Raising a lower bound one operator at a time: 5 electrons in 5 orbitals of HOO···CH₃···SiH₃ with C 1.83 Å from O5 and 2.28 Å from Si

The reacting complex HOO···CH₃···SiH₃, with C 1.83 Å from O5 and 2.28 Å from Si, in a straight line. Bond lengths in Å: C–H4 1.08. We keep 5 electrons in 5 localized ROHF/6-31G orbitals of the doublet, and freeze the other 38. Filled in the mean field: 1 = σ(O5–C–Si), 2 = σ(C–H4). Half filled: 3 = p(O5) − sp(Si). Empty: 4 = σ*(C–Si), 5 = σ*(C–H4).

Let a_p and b_p remove an up and a down electron from orbital p, and E_pq = a_p†a_q + b_p†b_q. Then H = Σ h_pq E_pq + ½ Σ (pq|rs) (E_pq E_rs − δ_qr E_ps) is defined by these rounded integrals, with h_pq = h_qp and (pq|rs) = (qp|rs) = (rs|pq). Any others are set to zero. That can drop small repulsion integrals, apart from their mean field, which we add to h. With that and the rounding, this H is only a model of the active space. Energies are in millihartree.
h11 = −1899, h22 = −2411, h33 = −1592, h44 = −1448, h55 = −1471, h12 = 27, h13 = 102, h14 = 316, h15 = −1, h23 = −55, h24 = −27, h25 = −130, h34 = 107, h35 = 12, h45 = 7
(11|11) = 405, (11|22) = 379, (11|33) = 340, (11|44) = 397, (11|55) = 364, (22|22) = 681, (22|33) = 295, (22|44) = 396, (22|55) = 634, (33|33) = 549, (33|44) = 288, (33|55) = 281, (44|44) = 431, (44|55) = 387, (55|55) = 643
(12|12) = 29, (13|13) = 111, (14|14) = 99, (15|15) = 12, (23|23) = 15, (24|24) = 23, (25|25) = 154, (34|34) = 50, (35|35) = 8, (45|45) = 19
(11|12) = −10, (11|13) = 15, (11|14) = −57, (11|15) = −6, (11|24) = 9, (11|25) = 60, (11|34) = −18, (22|12) = −11, (22|13) = 15, (22|14) = −120, (22|23) = 57, (22|24) = 11, (22|34) = −35, (22|35) = −9, (33|12) = 34, (33|13) = −148, (33|14) = −10, (33|23) = −32, (33|25) = 24, (33|34) = −98, (33|35) = 26, (33|45) = −17, (44|12) = −15, (44|13) = 43, (44|14) = −78, (44|23) = 10, (44|24) = 12, (44|25) = 83, (44|34) = −6, (55|12) = −9, (55|13) = 18, (55|14) = −117, (55|15) = 6, (55|23) = 54, (55|24) = 8, (55|25) = −21, (55|34) = −34, (55|35) = −15
(12|13) = −30, (12|15) = 13, (12|24) = −21, (12|34) = −17, (12|35) = 7, (12|45) = −19, (13|23) = 18, (13|24) = 6, (13|25) = 8, (13|34) = 63, (13|35) = −14, (13|45) = 11, (14|23) = −14, (14|25) = −50, (14|34) = 32, (15|24) = −14, (15|45) = −14, (23|25) = −6, (23|34) = 6, (24|45) = 19, (25|34) = −13, (25|35) = 25, (34|35) = −10, (34|45) = 7

E₀ is the lowest energy of this finite-basis H for 5 electrons with total spin 1/2. ⟨H⟩ is linear in the moments γ_pq = ⟨E_pq⟩ and Γ(pq|rs) = ⟨E_pq E_rs⟩ − δ_qr γ_ps, the spin-free one- and two-electron reduced density matrices (RDMs). As H is real, we can take the state to be real, with γ_pq = γ_qp and Γ(pq|rs) = Γ(rs|pq) = Γ(qp|sr). Minimizing ⟨H⟩ over all values of the moments that meet a chosen set of necessary conditions is a semidefinite program, and gives a lower bound (the variational 2-RDM method, or bootstrap).

Our operators are the excitations E_pq, the triplet excitations M_pq = √6 b_p†a_q, the singlet pairs S_pq = b_q a_p + b_p a_q, the triplet pairs T_pq = √6 a_q a_p, the hole pairs S† and T†, and c_p = √2 a_p and c†. The square roots only clear fractions. Averaging a state over all directions of its spin leaves γ and Γ unchanged, so we always do so, for trial states too. Then γ and Γ determine the averages of our operators' products. Normal ordering gives
⟨E_pq†E_rs⟩ = δ_pr γ_qs + Γ(qp|rs)
⟨M_pq†M_rs⟩ = 3δ_pr γ_qs − Γ(qp|rs) − 2Γ(qs|rp)
⟨S_pq†S_rs⟩ = Γ(pr|qs) + Γ(ps|qr)
⟨T_pq†T_rs⟩ = Γ(pr|qs) − Γ(ps|qr)
For holes, add 2δ_pq w_rs + 2δ_rs w_pq − δ_ps w_rq − δ_rq w_ps to each Γ(pq|rs), where w = δ − γ.

The N-representability conditions that we impose are:
- Sum rules, two for the number of electrons and one for the total spin: Σ γ_pp = 5, Σ_r Γ(pq|rr) = 4γ_pq and Σ Γ(pq|qp) = −4.
- Box bounds: 0 ≤ γ_pp ≤ 2, 0 ≤ Γ(pp|qq) ≤ 4, and any other γ is within ±1 and Γ within ±2.
- ⟨A†A⟩ ≥ 0 for each single operator A above.
- The square O†O has ⟨O†O⟩ ≥ 0 for every real combination O of the operators in a chosen basis, so that their moment matrix ⟨A†B⟩ is positive semidefinite. It has a block for each type of operator, and the constant 1 counts as type E. Complete blocks give the P (S, T), Q (S†, T†) and G (E, M) conditions.

This H is small enough to diagonalize, so we do that first. To make a trial state, we take the main kets of the exact lowest state, and optimize and round their amplitudes. This trial state, which we don't normalize, gives an upper bound. In its kets, pq creates the singlet pair a_p†b_q† + a_q†b_p†, pp creates a_p†b_p†, and a lone p creates a_p†.
ψ = 200|11 22 3⟩ − 33|13 22 4⟩ − 24|22 44 3⟩ + 19|11 22 4⟩ − 19|14 22 3⟩ − 17|11 55 3⟩ + 12|22 33 1⟩ + 9|22 44 1⟩ + 3|11 55 2⟩ − 3|12 45 3⟩ + 3|14 25 3⟩ − 3|14 33 2⟩ − 2|11 23 4⟩ − 2|11 44 3⟩ − 2|22 35 1⟩ + 2|25 33 1⟩ − 2|34 55 1⟩ + 2|44 55 3⟩
Its energy is U ≈ −6571.213, and its correlation energy, counted from its first ket, is 47. The orbitals hold 1.93, 1.98, 0.99, 0.08 and 0.02 electrons. By the gap we mean U minus the lower bound, and by a gain or loss a rise or fall of the lower bound. We also solve with complete blocks beforehand, and use that bound and E₀ to judge our progress and decide when to stop.

We start with the operators that act only within orbitals {1, 2, 4, 5} or {3}:
Complete blocks: c, c†
Block E: all but E13, E23, E31, E32, E34, E35, E43 and E53
Block M: all but M13, M23, M31, M32, M34, M35, M43 and M53
Block S: all but S13, S23, S34 and S35
Block S†: all but S13†, S23†, S34† and S35†
Block T: all but T13, T23, T34 and T35
Block T†: all but T13†, T23†, T34† and T35†
The bound is then −10151.

At each step we look for single operators or small groups that would rule out the current minimizer, and shortlist them, mainly by cheap estimates that use ψ. We try each candidate by solving again, and keep the one that raises the bound most per operator. Those that we show or work through are picked afterwards: the winner, and a sample that favours large gains and violations. Choices are made before rounding, and ties or very near ties are broken arbitrarily. Gains, losses and computed bounds follow from the rounded gaps, so a very small gain or loss shows as zero. Moments, matrix entries, weights and other diagnostics are each rounded from unrounded values, so they can disagree in the last digits, or show as zero when small. Numbers are computed in floating point unless they are called proved. Proved bounds are rounded outwards, and the windows between them come from the printed numbers, as do percentages. By the minimizer we mean the optimal moments, taken near their analytic centre if they aren't unique.

The dual solution is a certificate: it writes ⟨H⟩ as the bound plus nonnegative terms, such as weighted squares. A term's slack is its value in ψ, so the slacks add up to the gap and show where the bound, or ψ, falls short. In a tight certificate, an operator's square can therefore have a large weight only if the operator nearly annihilates ψ. A certificate's split into squares isn't unique, so squares that we quote in different places can come from different splits.

Step 1. The gap is 3580. We try 33 candidates, and show 9.
Terms with most slack, taking at most one from each block: 326(2 − Γ(13|33)) has 670; 128(2 − Γ(33|34)) has 254.
(a) The minimizer has Γ(13|54) = −2 (0.00 in ψ; coefficient 22 in ⟨H⟩, counting every term with this moment), Γ(13|42) = −2 (0.00 in ψ; coefficient 12 in ⟨H⟩), γ33 = 1.00, γ44 = 0.40, γ55 = 0.03, Γ(13|31) = −0.98, Γ(24|42) = −0.39, Γ(24|54) = −0.01 and Γ(45|54) = 0.01. For O = E13 + 0.7 E24 + 0.7 E45,
⟨O†O⟩ = [γ33 + Γ(13|31)] + 0.49[γ44 + Γ(24|42)] + 0.49[γ55 + Γ(45|54)] + 1.4Γ(13|42) + 1.4Γ(13|54) + 0.98Γ(24|54) = 0.02 + 0.00 + 0.02 − 2.80 − 2.80 − 0.01 = −5.57, against 0.08 in ψ.
Adding E13 would constrain Γ(13|33), Γ(12|31), Γ(12|13), Γ(13|44) and 7 more, whose box-bound terms have slack 670 + 120 + 120 + 110 + 212 = 1232. It gains 1312.
(b) The minimizer has Γ(14|34) = −2 (−0.03 in ψ; coefficient 64 in ⟨H⟩), Γ(14|43) = −2 (0.00 in ψ; coefficient 64 in ⟨H⟩), γ11 = 1.59, γ13 = −0.61, Γ(14|14) = −0.54, Γ(14|41) = 0.02 and Γ(34|43) = −0.03. For O = E43 + 0.8 E14 + 0.7 E41,
⟨O†O⟩ = [γ33 + Γ(34|43)] + 0.64[γ44 + Γ(14|41)] + 0.49[γ11 + Γ(14|41)] + 1.6Γ(14|34) + 1.4[γ13 + Γ(14|43)] + 1.12Γ(14|14) = 0.97 + 0.27 + 0.79 − 3.20 − 3.65 − 0.60 = −5.42, against 1.5 in ψ.
Adding E43 would constrain Γ(33|34), Γ(14|43), Γ(14|34), Γ(34|44) and 7 more, whose box-bound terms have slack 254 + 128 + 126 + 113 + 366 = 987. It gains 865.
(c) The minimizer has Γ(22|35) = 2 (0.00 in ψ; coefficient −18 in ⟨H⟩), Γ(23|52) = 2 (0.00 in ψ; coefficient −12 in ⟨H⟩), γ35 = −0.07, Γ(22|33) = 1.97, Γ(22|55) = 0.01, Γ(23|32) = −0.98 and Γ(25|52) = 0.00. For O = M23 + M25,
⟨O†O⟩ = [3γ33 − 2Γ(22|33) − Γ(23|32)] + [3γ55 − 2Γ(22|55) − Γ(25|52)] + 2[3γ35 − 2Γ(22|35) − Γ(23|52)] = 0.04 + 0.07 − 12.42 = −12.31, against 0.1 in ψ.
Adding M23 would constrain Γ(22|23), Γ(23|55), Γ(23|33), Γ(12|31) and 12 more, whose box-bound terms have slack 188 + 176 + 168 + 120 + 539 = 1191. It gains 884.
Gains from other candidates: M13 → 984; M32 → 770; M35 → 678; S13 → 907; S13† → 1196; S34† → 489.
We keep E13, which moves an electron from p(O5) − sp(Si) to σ(O5–C–Si). Since E13 puts an electron into the nearly full σ(O5–C–Si), it nearly annihilates ψ, and its square averages to only 0.070 there. The new certificate has E13 in the square of E44 + 0.87 E55 + 0.83 E13 − 0.16 E21 − 3.41 + …, with weight 229, and its cross terms with E13 supply all of the coefficient −60 of Γ(12|13) in ⟨H⟩.

Step 2. The gap is 2268. We try 34 candidates, and show 8.
Terms with most slack: 139(2 − Γ(33|34)) has 276; 94(2 + Γ(22|23)) has 188.
(a) The minimizer has Γ(12|43) = 2 (0.00 in ψ; coefficient −34 in ⟨H⟩) and Γ(34|45) = −2 (0.00 in ψ; coefficient 14 in ⟨H⟩). For A = E43, B = E21 and C = E45,
⟨A†A⟩ = γ33 + Γ(34|43) = 0.85
⟨A†B⟩ = Γ(12|43) = 2, ⟨B†B⟩ = γ11 + Γ(12|21) = 0.03
⟨A†C⟩ = γ35 + Γ(34|45) = −2.13, ⟨B†C⟩ = Γ(12|45) = 0.01, ⟨C†C⟩ = γ55 + Γ(45|54) = 0.01
So O = A − 0.8B + 0.8C has ⟨O†O⟩ = −5.7, against 1.0 in ψ.
Adding E43 would constrain Γ(33|34), Γ(14|43), Γ(14|34), Γ(34|44) and 9 more, whose box-bound terms have slack 276 + 128 + 126 + 91 + 387 = 1008. It gains 740.
(b) The minimizer has Γ(33|34) = 2 (0.01 in ψ; coefficient −196 in ⟨H⟩) and Γ(11|34) = −2 (0.20 in ψ; coefficient −36 in ⟨H⟩). For A = E34, B = E33 and C = E11,
⟨A†A⟩ = γ44 + Γ(34|43) = 0.01
⟨A†B⟩ = γ34 + Γ(33|34) = 2.5, ⟨B†B⟩ = γ33 + Γ(33|33) = 1.67
⟨A†C⟩ = Γ(11|34) = −2, ⟨B†C⟩ = Γ(11|33) = 1.46, ⟨C†C⟩ = γ11 + Γ(11|11) = 3.08
So O = A − 0.7B + 0.5C has ⟨O†O⟩ = −4.9, against 0.22 in ψ.
Adding E34 would constrain Γ(33|34), Γ(14|43), Γ(14|34), Γ(34|44) and 9 more, whose box-bound terms have slack 276 + 128 + 126 + 91 + 387 = 1008. It gains 993.
(c) The minimizer has Γ(22|35) = 2 (0.00 in ψ; coefficient −18 in ⟨H⟩) and Γ(23|52) = 2 (0.00 in ψ; coefficient −12 in ⟨H⟩). For A = S23† and B = S25†,
⟨A†A⟩ = 2 − γ22 − γ33 + Γ(22|33) + Γ(23|32) = 0.02
⟨A†B⟩ = −γ35 + Γ(22|35) + Γ(23|52) = 4.13, ⟨B†B⟩ = 2 − γ22 − γ55 + Γ(22|55) + Γ(25|52) = 0.00
So O = A − B has ⟨O†O⟩ = −8.2, against 0.01 in ψ.
Adding S23† would constrain Γ(22|23), Γ(23|33), Γ(25|35), Γ(12|43) and 5 more, whose box-bound terms have slack 188 + 168 + 99 + 68 + 163 = 686. It gains 593.
Gains from other candidates: M23 → 765; M35 → 645; M53 → 414; S23 → 475; T23 → 47.
We keep E34, which moves an electron from σ*(C–Si) to p(O5) − sp(Si). The new certificate has E34 in the square of E34 + 0.81 E44 + 0.28 E14 − 2.52 + …, with weight 113, and its cross terms with E34 supply all of the coefficient 64 of Γ(14|43) in ⟨H⟩.

In tables, O combines the new operators, and perhaps some already in the basis, so that its square has a negative average at the minimizer.

Step 3. The gap is 1275. We try 35 candidates, and show 8.
Terms with most slack: 94(2 + Γ(22|23)) has 188; 88(2 + Γ(23|55)) has 176; 84(2 − Γ(23|33)) has 168.
The off-diagonal moments that lower the minimizer's energy most, relative to ψ, are Γ(22|23) = −2 (0.00 in ψ; coefficient 114 in ⟨H⟩), Γ(23|55) = −2 (0.00 in ψ; coefficient 108 in ⟨H⟩) and Γ(23|33) = 2 (0.00 in ψ; coefficient −64 in ⟨H⟩).
The minimizer has Γ(23|25) = 2 (0.00 in ψ; coefficient −12 in ⟨H⟩) and Γ(25|53) = −2 (0.00 in ψ; coefficient 50 in ⟨H⟩). For A = S35†, B = S22† and C = S25†,
⟨A†A⟩ = 2 − γ33 − γ55 + Γ(33|55) + Γ(35|53) = 0.91
⟨A†B⟩ = 2Γ(23|25) = 4, ⟨B†B⟩ = 4 − 4γ22 + 2Γ(22|22) = 0.07
⟨A†C⟩ = −γ23 + Γ(23|55) + Γ(25|53) = −3.81, ⟨B†C⟩ = −2γ25 + 2Γ(22|25) = 0.00, ⟨C†C⟩ = 2 − γ22 − γ55 + Γ(22|55) + Γ(25|52) = 0.01
So O = A − 0.8B + 0.8C has ⟨O†O⟩ = −12, against 1.0 in ψ.
Adding S35† would constrain Γ(23|55), Γ(33|35), Γ(25|53), Γ(35|55) and Γ(23|25), whose box-bound terms have slack 176 + 104 + 100 + 60 + 24 = 464. It gains 342.
Other candidates:
add | O | ⟨O†O⟩ | in ψ | gain
E23 | E23 − 0.7 E11 + 0.7 E22 | −5.5 | 0.07 | 732
E23, E32, E35 | E25 − E55 + 0.9 E35 − 0.8 E23 − 0.7 E32 | −18 | 0.5 | 1188
E32 | E32 − 0.8 E14 − 0.8 E25 | −5.5 | 1.0 | 660
M23 | M23 + M25 | −13 | 0.1 | 715
M35 | M22 + M35 | −12 | <0.1 | 595
S23 | S23 − 0.8 S25 + 0.8 S55 | −12 | 1.0 | 413
T34† | T12† + 0.6 T34† | −1.6 | 1.0 | 46
We keep E23, which moves an electron from p(O5) − sp(Si) to σ(C–H4). Since E23 puts an electron into the nearly full σ(C–H4), it nearly annihilates ψ, and its square averages to only 0.0093 there. The new certificate has E23 in the square of E23 + 0.81 E22 − 0.13 E14 − 2.22 + …, with weight 109, and its cross terms with E23 supply all of the coefficient −28 of Γ(14|32) in ⟨H⟩.

Step 4. The gap is 543. We try 28 candidates.
Slack in each block or other part of the certificate, leaving out any that rounds to zero: box bounds 455, E 42, M 34, S 4, S† 3, c 5.
Off the diagonal, the energy is lowered most by Γ(13|33) = 0.33 (−0.06 in ψ; coefficient −296 in ⟨H⟩), Γ(33|35) = −2 (0.00 in ψ; coefficient 52 in ⟨H⟩), Γ(25|53) = −2 (0.00 in ψ; coefficient 50 in ⟨H⟩) and Γ(25|35) = −2 (−0.01 in ψ; coefficient 50 in ⟨H⟩).
As a check, we then solve for each operator not yet in block E, with these gains: E31 → 40; E32 → 3; E35 → 454; E43 → 29; E53 → 372.
And for each not yet in block M: M13 → 37; M23 → 170; M31 → 6; M32 → 120; M34 → 7; M35 → 427; M43 → 14; M53 → 305.
And for each not yet in block S: S13 → 42; S23 → 163; S34 → 6; S35 → 262.
And for each not yet in block S†: S13† → 54; S23† → 162; S34† → 1; S35† → 225.
And for each not yet in block T: T13 → 31; T23 → 54; T34 → 5; T35 → 99.
And for each not yet in block T†: T13† → 29; T23† → 69; T34† → 0; T35† → 28.
The best of these is also the best of our candidates. We keep E35, which moves an electron from σ*(C–H4) to p(O5) − sp(Si).

Step 5. The gap is 88.8. We try 25 candidates.
Slack by part: E 47, M 34, S 4, S† 4.
As a check, we then solve for each operator not yet in block E, with these gains: E31 → 42.4; E32 → 1.4; E43 → 26.3; E53 → 6.2.
And for each not yet in block M: M13 → 5.7; M23 → 1.9; M31 → 1.1; M32 → 1.5; M34 → 2.0; M35 → 4.4; M43 → 11.2; M53 → 7.2.
And for each not yet in block S: S13 → 8.4; S23 → 8.1; S34 → 0.2; S35 → 0.9.
And for each not yet in block S†: S13† → 21.6; S23† → 5.4; S34† → 1.4; S35† → 1.1.
And for each not yet in block T: T13 → 0.0; T23 → 0.0; T34 → 0.0; T35 → 0.9.
The same check in block T† gives only gains that round to zero.
The best of these is also the best of our candidates. We keep E31, which moves an electron from σ(O5–C–Si) to p(O5) − sp(Si).

If a square averages to −v at the minimizer, forcing it up to zero should raise the bound by about kv²/2, where k is its stiffness. A new operator often gains more than that, since it allows other squares too. One extra solve gives the stiffness of every square: 1/k = gᵀ(∇²Φ)⁻¹g, where g is the gradient of that average with respect to the independent moments, and Φ = −μ Σ log det is the interior-point solver's barrier, summed over the blocks and scalar inequalities, at the central path's point with μ = gap/200. These estimates can be a poor guide, so we leave them out at steps where box bounds account for much of the gap.

Step 6. The gap is 46.4. We try 25 candidates, and show 11.
Slack by part: single operators 0.1, E 35.9, M 4.9, S 3.7, S† 1.8.
Terms with most slack: the square of E34 + 0.62 E44 + 0.6 E55 − 2.16 + … with weight 113 has 16; the square of M55 − 0.93 M14 + 0.33 M33 − 0.3 M24 + … with weight 33 has 4.3.
(a) The minimizer has Γ(14|34) = −0.40 (−0.03 in ψ; coefficient 64 in ⟨H⟩), γ11 = 1.87, γ33 = 0.98, γ44 = 0.15, Γ(11|33) = 1.83, Γ(13|31) = −0.93 and Γ(44|44) = 0.05. For O = S13† + 0.2 S44†,
⟨O†O⟩ = [2 − γ11 − γ33 + Γ(11|33) + Γ(13|31)] + 0.04[4 − 4γ44 + 2Γ(44|44)] + 0.8Γ(14|34) = 0.050 + 0.140 − 0.320 = −0.130, against 0.19 in ψ.
Adding S13† would give the enlarged matrix the lowest eigenvalue −0.21, whose eigenvector's square has stiffness 160, which suggests a gain of 3.5. It gains 7.3.
(b) The minimizer has Γ(13|34) = −0.42 (−0.25 in ψ; coefficient 126 in ⟨H⟩), γ34 = 0.01 (0.11 in ψ; coefficient 214 in ⟨H⟩), Γ(13|41) = −0.05, Γ(14|41) = −0.10 and Γ(34|43) = 0.10. For O = E13 + E14 + 0.6 E43,
⟨O†O⟩ = [γ33 + Γ(13|31)] + [γ44 + Γ(14|41)] + 0.36[γ33 + Γ(34|43)] + 2[γ34 + Γ(13|41)] + 1.2Γ(13|34) + 1.2Γ(14|34) = 0.05 + 0.05 + 0.39 − 0.08 − 0.50 − 0.48 = −0.57, against 0.15 in ψ.
Adding E43 would give eigenvalue −0.28 and stiffness 280, so we expect 11. It gains 18.2.
(c) For O = S44 + 0.6 S13,
⟨O†O⟩ = 2Γ(44|44) + 0.36[Γ(11|33) + Γ(13|31)] + 2.4Γ(14|34) = 0.10 + 0.32 − 0.96 = −0.54, against 0.33 in ψ.
Adding S13 would give eigenvalue −0.51 and stiffness 44, so we expect 5.7. It gains 7.4.
Gains from other candidates: E32 → 1.3; M31 → 0.6; M43 → 7.6; M53 → 5.7; S35 → 0.2; S13† and S34† → 19.0; T13 and T34 → 0.9; T13, T34 and T35 → 1.9.
We keep E43, which moves an electron from p(O5) − sp(Si) to σ*(C–Si).

Step 7. The gap is 28.20. We try 26 candidates, and show 9.
Terms with most slack: the square of E35 + 0.56 E25 − 0.36 E55 + 0.83 + … with weight 121 has 10.
Off the diagonal, the energy is lowered most by Γ(25|35) = −0.33 (−0.01 in ψ; coefficient 50 in ⟨H⟩), γ13 = −0.13 (−0.08 in ψ; coefficient 204 in ⟨H⟩), Γ(25|25) = −0.22 (−0.16 in ψ; coefficient 154 in ⟨H⟩) and Γ(22|34) = 0.36 (0.23 in ψ; coefficient −70 in ⟨H⟩).
add | lowest eigenvector of the enlarged matrix | eigenvalue −v | eigenvector's square in ψ | k | kv²/2 | gain
E53 | 0.9 E25 − 0.3 E54 + 0.3 E53 − 0.2 E13 + … | −0.11 | 0.072 | 930 | 5.6 | 8.87
M32 | 0.7 M22 + 0.5 M25 + 0.2 M55 + 0.09 M32 + … | −0.011 | 0.032 | 860 | 0.05 | 0.12
M35 | 0.8 M35 + 0.5 M25 − 0.2 M52 − 0.1 M14 + … | −0.25 | 0.15 | 100 | 3.1 | 4.81
M53 | 0.9 M25 − 0.3 M53 + 0.3 M54 − 0.09 M52 + … | −0.33 | 0.23 | 82 | 4.5 | 6.83
S13 | 0.8 S44 − 0.5 S14 + 0.3 S33 + 0.2 S13 + … | −0.046 | 0.013 | 570 | 0.60 | 1.24
S23 | 0.9 S55 + 0.4 S23 − 0.2 S24 − 0.09 S33 + … | −0.34 | 0.16 | 100 | 5.8 | 7.07
S13† | 0.7 S13† − 0.6 S33† + 0.2 S14† + 0.2 S22† + … | −0.10 | 0.004 | 370 | 1.9 | 3.39
S23† | 0.8 S23† + 0.5 S22† + 0.2 S55† − 0.2 S33† + … | −0.14 | 0.087 | 250 | 2.5 | 3.28
T35 | 0.7 T35 + 0.7 T25 − 0.06 T45 + 0.05 T15 + … | −0.034 | 0.012 | 1100 | 0.64 | 1.12
We keep E53, which moves an electron from p(O5) − sp(Si) to σ*(C–H4).

Step 8. The gap is 19.33. We try 28 candidates.
Slack by part: E 15.9, M 1.1, S 0.8, S† 1.4, T 0.1.
Off the diagonal, the energy is lowered most by γ13 = −0.14 (−0.08 in ψ; coefficient 204 in ⟨H⟩), Γ(22|34) = 0.34 (0.23 in ψ; coefficient −70 in ⟨H⟩) and Γ(25|25) = −0.21 (−0.16 in ψ; coefficient 154 in ⟨H⟩).
As a check, we then solve for each operator not yet in block E, with these gains: E32 → 4.10.
And for each not yet in block M: M13 → 0.29; M23 → 0.95; M31 → 0.69; M32 → 0.87; M34 → 0.24; M35 → 0.12; M43 → 0.17; M53 → 0.18.
And for each not yet in block S: S13 → 0.93; S23 → 0.27; S34 → 0.70; S35 → 0.56.
And for each not yet in block S†: S13† → 3.28; S23† → 0.45; S34† → 1.36; S35† → 0.54.
And for each not yet in block T: T13 → 0.06; T23 → 0.00; T34 → 0.02; T35 → 0.01.
And for each not yet in block T†: T13† → 0.00; T23† → 0.00; T34† → 0.01; T35† → 0.05.
The best of these is also the best of our candidates. We keep E32, which moves an electron from σ(C–H4) to p(O5) − sp(Si).

Step 9. The gap is 15.23. We try 21 candidates, and show 10.
Terms with most slack: the square of E44 + 0.92 E22 + 0.91 E55 − 3.38 + … with weight 185 has 3.8; the square of S33† + 0.87 S11† + 0.45 S22† + 0.37 S25† + … with weight 22 has 1.2; the square of M25 + 0.77 M55 + 0.7 M22 − 0.19 M44 + … with weight 39 has 0.9.
(a) The minimizer has Γ(13|44) = −0.054 (−0.030 in ψ; coefficient 86 in ⟨H⟩), Γ(11|44) = 0.049 (0.062 in ψ), Γ(14|43) = −0.010 (0.003 in ψ; coefficient 64 in ⟨H⟩), Γ(14|41) = −0.038, Γ(33|44) = 0.09 and Γ(34|43) = 0.03. For O = S14 + 0.5 S34,
⟨O†O⟩ = [Γ(11|44) + Γ(14|41)] + 0.25[Γ(33|44) + Γ(34|43)] + [Γ(13|44) + Γ(14|43)] = 0.011 + 0.030 − 0.064 = −0.023, against 0.0074 in ψ.
Adding S34 would give eigenvalue −0.053 and stiffness 220, so we expect 0.31. It gains 0.69.
(b) The minimizer has γ34 = 0.17 (0.11 in ψ; coefficient 214 in ⟨H⟩) and Γ(13|41) = −0.17 (−0.10 in ψ; coefficient 0 in ⟨H⟩). For A = M14, B = M13, C = M33 and D = M41,
⟨A†A⟩ = 3γ44 − 2Γ(11|44) − Γ(14|41) = 0.2221
⟨A†B⟩ = 3γ34 − 2Γ(11|34) − Γ(13|41) = 0.108, ⟨B†B⟩ = 3γ33 − 2Γ(11|33) − Γ(13|31) = 0.235
⟨A†C⟩ = −2Γ(13|34) − Γ(14|33) = 0.581, ⟨B†C⟩ = −3Γ(13|33) = 0.287, ⟨C†C⟩ = 3γ33 − 3Γ(33|33) = 2.84
⟨A†D⟩ = −3Γ(14|14) = 0.790, ⟨B†D⟩ = −3Γ(13|14) = −0.192, ⟨C†D⟩ = −2Γ(13|34) − Γ(14|33) = 0.58, ⟨D†D⟩ = 3γ11 − 2Γ(11|44) − Γ(14|41) = 5.59
So O = A − 0.4B − 0.14C − 0.14D has ⟨O†O⟩ = −0.012, against 0.018 in ψ.
Adding M13 would give eigenvalue −0.025 and stiffness 200, so we expect 0.06. It gains 0.25.
(c) The minimizer has γ13 = −0.144 (−0.08 in ψ; coefficient 204 in ⟨H⟩), γ33 = 1.026 (0.994 in ψ), γ11 = 1.882, Γ(11|33) = 1.884, Γ(13|31) = −0.925, Γ(13|33) = −0.096 and Γ(33|33) = 0.078. For O = S13† − S33†,
⟨O†O⟩ = [2 − γ11 − γ33 + Γ(11|33) + Γ(13|31)] + [4 − 4γ33 + 2Γ(33|33)] − 2[2Γ(13|33) − 2γ13] = 0.051 + 0.052 − 0.192 = −0.089, against 0.0069 in ψ.
Adding S13† would give eigenvalue −0.077 and stiffness 490, so we expect 1.5. It gains 2.69.
Gains from other candidates: M13, M31 and M34 → 0.87; M34 → 0.19; M53 → 0.18; S13 → 0.78; S23† → 0.28; S34† → 0.90; T13 → 0.15.
We keep S13†, which puts a singlet pair into σ(O5–C–Si) and p(O5) − sp(Si).

Step 10. The gap is 12.54. We try 20 candidates, and show 8.
Slack by part: E 9.6, M 1.6, S 0.5, S† 0.6, T 0.2.
(a) The minimizer has Γ(14|34) = −0.07 (−0.03 in ψ; coefficient 64 in ⟨H⟩) and Γ(13|33) = −0.10 (−0.06 in ψ; coefficient −296 in ⟨H⟩). For A = S44, B = S33, C = S13 and D = S11,
⟨A†A⟩ = 2Γ(44|44) = 0.084
⟨A†B⟩ = 2Γ(34|34) = −0.005, ⟨B†B⟩ = 2Γ(33|33) = 0.04
⟨A†C⟩ = 2Γ(14|34) = −0.15, ⟨B†C⟩ = 2Γ(13|33) = −0.19, ⟨C†C⟩ = Γ(11|33) + Γ(13|31) = 0.97
⟨A†D⟩ = 2Γ(14|14) = −0.52, ⟨B†D⟩ = 2Γ(13|13) = −0.04, ⟨C†D⟩ = 2Γ(11|13) = −0.25, ⟨D†D⟩ = 2Γ(11|11) = 3.78
So O = A + 0.8B + 0.3C + 0.2D has ⟨O†O⟩ = −0.092, against 0.035 in ψ.
Adding S13 would give eigenvalue −0.066 and stiffness 450, so we expect 1.0. It gains 1.24.
(b) The minimizer has γ55 = 0.026 (0.017 in ψ) and Γ(12|45) = 0.010 (0.001 in ψ; coefficient −38 in ⟨H⟩). For A = T25†, B = T14† and C = T34†,
⟨A†A⟩ = 6 − 3γ22 − 3γ55 + Γ(22|55) − Γ(25|52) = 0.0046
⟨A†B⟩ = Γ(12|45) − Γ(15|42) = 0.0120, ⟨B†B⟩ = 6 − 3γ11 − 3γ44 + Γ(11|44) − Γ(14|41) = 0.0677
⟨A†C⟩ = Γ(23|54) − Γ(24|53) = 0.002, ⟨B†C⟩ = −3γ13 + Γ(13|44) − Γ(14|43) = 0.357, ⟨C†C⟩ = 6 − 3γ33 − 3γ44 + Γ(33|44) − Γ(34|43) = 2.83
So O = A − 0.5B + 0.06C has ⟨O†O⟩ = −0.0015, against 0.022 in ψ.
Adding T34† would give eigenvalue −0.0029 and stiffness 3800, so we expect 0.02. It gains 0.02.
Gains from other candidates: M31 → 0.57; M31 and M43 → 1.21; M35 → 0.16; M53 → 0.29; S23 → 0.33; S34† → 1.10.
We keep S13, which takes a singlet pair from σ(O5–C–Si) and p(O5) − sp(Si). The new certificate has S13 in the square of S14 − S44 − 0.82 S25 − 0.3 S13 + …, with weight 20, and its cross terms with S13 supply 24 of the coefficient 64 of Γ(14|34) in ⟨H⟩.

Steps 11 to 14, showing only what we keep:
step | gap | add | O | ⟨O†O⟩ | in ψ | gain
11 | 11.30 | S34† | S13† − 0.4 S12† − 0.3 S11† + 0.3 S34† | −0.017 | 0.0073 | 0.45
12 | 10.85 | M53 | M25 − 0.1 M52 − 0.05 M53 + 0.03 M41 | −0.0036 | 0.0079 | 0.37
13 | 10.48 | M31 | M14 − 0.3 M44 − 0.16 M33 − 0.12 M41 + 0.04 M31 + 0.03 M52 | −0.0027 | 0.019 | 0.27
14 | 10.21 | S35 | S35 − S55 − 0.1 S22 | −0.024 | 0.011 | 0.25

With 14 operators added, the bound is −6581.17 and the gap is 9.96. We stop here, because little is left to gain in this way.

To judge what completing one block would gain, we can add up kv²/2 over the negative eigenvectors that it would have at the last minimizer:
block | lowest eigenvalue | Σ kv²/2 | gain
M | −0.010 | 0.10 | 0.45
S | −0.012 | 0.04 | 0.30
S† | −0.011 | 0.14 | 0.33
T | −0.00057 | 0.01 | 0.03
T† | −0.00061 | <0.01 | 0.01
Completing every block, which gives all of P, Q and G, would leave a gap of 8.71. Adding the T1 and T2 conditions as well, ⟨O†O + OO†⟩ ≥ 0 for every cubic O, would leave 1.750.

To see which of the first 13 choices still matter, we take each out of the final basis in turn:
operators | gain when added | loss if removed now
E13 | 1312 | 21.0
E34 | 993 | 58.7
E23 | 732 | 51.3
E35 | 454 | 3.12
E31 | 42.4 | 10.26
E43 | 18.2 | 4.12
E53 | 8.87 | 1.32
E32 | 4.10 | 1.82
S13† | 2.69 | 3.04
S13 | 1.24 | 0.50
S34† | 0.45 | 0.48
M53 | 0.37 | 0.38
M31 | 0.27 | 0.31

Every eigenstate is also stationary, with ⟨[H, E_pq]⟩ = 0, which is linear in the same moments.
This is what the most violated of these conditions would have gained at step 3, where the gap was 1275 and our choice gained 732:
condition | value at the minimizer | gain
⟨[H, E12]⟩ = 0 | −338 | 0
⟨[H, E15]⟩ = 0 | 422 | 0
⟨[H, E23]⟩ = 0 | −3154 | 650
⟨[H, E35]⟩ = 0 | −2561 | 123
⟨[H, E45]⟩ = 0 | 185 | 0
Imposing them for all p and q gains 822 at that step, 0.04 with the final basis, and 0.00 with complete blocks.

A cheaper search takes the candidate with the highest score per operator at each step, without trying the others. Let −v be the lowest eigenvalue that the candidate's block would have at the minimizer, and s the average in ψ of that eigenvector's square. To offset the factors √6, we divide the violations in blocks M, T and T† by 3 before comparing them. From the same start, each score picks up to 13 operators, and stops sooner if it finds no candidate that fits. These are its picks, and the gap after each:
By the violation v: S23† → 2910; S35 → 2496; S13† → 1286; S34 → 700; E13 → 309; E23 → 112.3; E43 → 42.3; S13 → 25.69; S23 → 19.17; E32 → 15.98; S34† → 14.76; E31 → 13.14; E34 → 11.28.
By the relative violation v/(v + s): S34 → 2985; E35 → 2501; S23† → 1919; M35 → 1701; T23† → 1540; S13† → 405; T13† → 316; M34 → 263.6; E34 → 184.5; S35† → 159.3; E31 → 47.7; T35 → 44.9; S34† → 21.36.
By their product v²/(v + s): S23† → 2910; S35 → 2496; S13† → 1286; S34 → 700; E13 → 309; E23 → 112.3; E43 → 42.3; S13 → 25.69; S23 → 19.17; E32 → 15.98; S34† → 14.76; E31 and E34 → 11.28.
The search above left 10.21 after 13 operators.

The sum-of-squares certificate for the conditions that we chose, rounded to rational numbers and verified in exact arithmetic, proves E₀ ≥ −6581.17. These are some of its main squares:
weight | operator | slack
396 | E25 − 0.14 E14 + 0.12 E44 − 0.34 + … | 1.0
307 | E55 + 0.96 E22 + 0.32 E11 − 2.57 + … | 0.7
126 | E14 + 0.34 E34 + 0.21 E13 + 0.26 + … | 0.6
97 | E11 + 0.97 E44 + 0.71 E13 − 1.94 + … | 1.1
84 | M25 + 0.4 M22 + 0.39 M55 − 0.12 M14 + … | 0.9
44 | M14 + 0.33 M55 + 0.23 M22 − 0.22 M44 + … | 0.9
The sum E22 + E55 counts the electrons in σ(C–H4) and σ*(C–H4) together, and that number fluctuates much less than its parts: its variance is 0.0014 in ψ, against 0.031 for E55 alone.
The sum E11 + E44 counts the electrons in σ(O5–C–Si) and σ*(C–Si) together, and that number fluctuates much less than its parts: its variance is 0.014 in ψ, against 0.095 for E11 alone.

With the trial state, we have proved −6581.17 ≤ E₀ ≤ −6571.21, a window of 9.96, or 21% of ψ's correlation energy. Our earlier diagonalization gave E₀ ≈ −6572.37, so the lower bound is off by 8.80 and the upper by 1.16.